Dicke model of 20 + 1 qubits with a diamagnetic term

Qubits with Pauli matrices X, Y, Z form groups of N = 20 and 1, and Σₛ sums over group s. They couple to an untruncated mode through q = a + a† and yₛ = ΣₛXᵢ/√Nₛ. In units of a's quantum,
H = a†a + 0.5Σ₁Zᵢ + Σ₂Zᵢ + 0.25q² + 0.5qy₁ + 0.4qy₂.
Enclose the ground energy E over all spin sectors, and ⟨q²⟩.

Bounds and percentage ranges are rounded outwards (lower ends down, upper ends up), and product states' energies are rounded up. Gaps and percentage errors come from the printed numbers.

With |A|² = A†A, a†a = |a − a†|²/4 + q²/4 − 1/2, so the commuting coordinates x = (q, y₁, y₂) have the potential xᵀKx/4, with K = [2, 1, 0.8; 1, 0, 0; 0.8, 0, 0]. The qubits' splittings are Δ = 1, 2. If each group were an oscillator (Holstein–Primakoff), the squared frequencies would be the eigenvalues of diag(1, 1, 2)(K + diag(0, 1, 2)), so z³ − 7z² + 11.72z − 2.72 = 0 and z ≈ 0.276, 2.16, 4.56. The unrounded roots estimate E as (Σ√z − 4)/2 − 11 ≈ −10.9342496. A product state with ⟨X⟩ = 0, 0, and each mode in its best Gaussian state, gives E ≤ −10.7928. Ritz's method on 992 permutation-symmetric states about it gives E ≤ −10.9289, a gain of C ≈ 0.136.

From below, subtract |A|²/4 for one operator A on each mode and each qubit, as if the ground state were a Gaussian in x.
For a: A = (a − a†) + 1.29q + 0.47y₁ + 0.25y₂. Its commutator leaves (1.29 − 1)/2 = 0.145.
For a qubit of group 1: A = −icY + 1.01(X − y₁/√20) + (0.46q + 0.89y₁ − 0.04y₂)/√20. Its own X has the weight 1.01 + (0.89 − 1.01)/20 = 1.004, so c = 1/1.004 ≈ 0.99602 makes the commutator supply 0.5Z. In the sum over the group, Σ(X − y/√N)² = N − y² and its cross terms cancel, so the group costs 20(c² + 1.01²)/4 ≤ 10.0608.
For the single qubit: A = −icY + 0.34q − 0.06y₁ + 1.44y₂, with c = 2/1.44. Adding 1.47²(y₂² − 1)/4 = 0 makes its cost (c² + 1.47²)/4 ≤ 1.0225.
Let W's rows be the linear forms in x that end each A. What is left of K is
K + diag(0, 1.01², 1.47²) − WᵀW = [0.0087, 0.0047, 0.0063; 0.0047, 0.0035, 0.0045; 0.0063, 0.0045, 0.0232].
That is positive semidefinite, with the nonzero pivots 0.0087, 9.6e-4, 0.017, so E ≥ 0.145 − 10.0608 − 1.0225 = −10.9383.

With more digits, and with parts of W left out:
restriction | lower bound | gap/C | time
no x in the mode's A (adiabatic) | −11.501 | 4.2 | 10 ms
W diagonal | −11.815 | 6.5 | 20 ms
no q in the qubits' A | −11.039 | 0.81 | 10 ms
no y in the mode's A | −11.080 | 1.1 | 10 ms
no restriction | −10.9307 | 0.013 | 10 ms
The oscillator estimate is too low by 2.6% to 4.0% of C.

Re-optimized squares give H + 0.05q² ≥ −10.8823 and H − 0.05q² ≥ −10.9854. Subtracting E ≤ −10.9289 and dividing shows 0.932 ≤ ⟨q²⟩ ≤ 1.13 in the ground state, where a's vacuum has 1.

With one thing changed, and C taken afresh in each row:
change | product state's ⟨X⟩ | its energy | oscillator estimate | E | gap/C
mode–qubit couplings × 0.25 | 0, 0 | −10.7928932 | −10.7996266 | [−10.7996220, −10.7996196] | 3.6e-4
× 0.5 | 0, 0 | −10.792893 | −10.820956 | [−10.820865, −10.820827] | 0.0014
× 0.75 | 0, 0 | −10.79289 | −10.86126 | [−10.86065, −10.86036] | 0.0043
× 1.5 | 0.687, 0.861 | −11.546 | unstable | [−11.834, −11.669] | 1.3
× 2 | 0.908, 0.968 | −15.922 | unstable | [−16.115, −15.961] | 3.9
each N × 4 | 0, 0 | −43.79289 | −43.93425 | [−43.93329, −43.93273] | 0.0040
each N × 20 | 0, 0 | −219.79289 | −219.93425 | [−219.93406, −219.93393] | 9.2e-4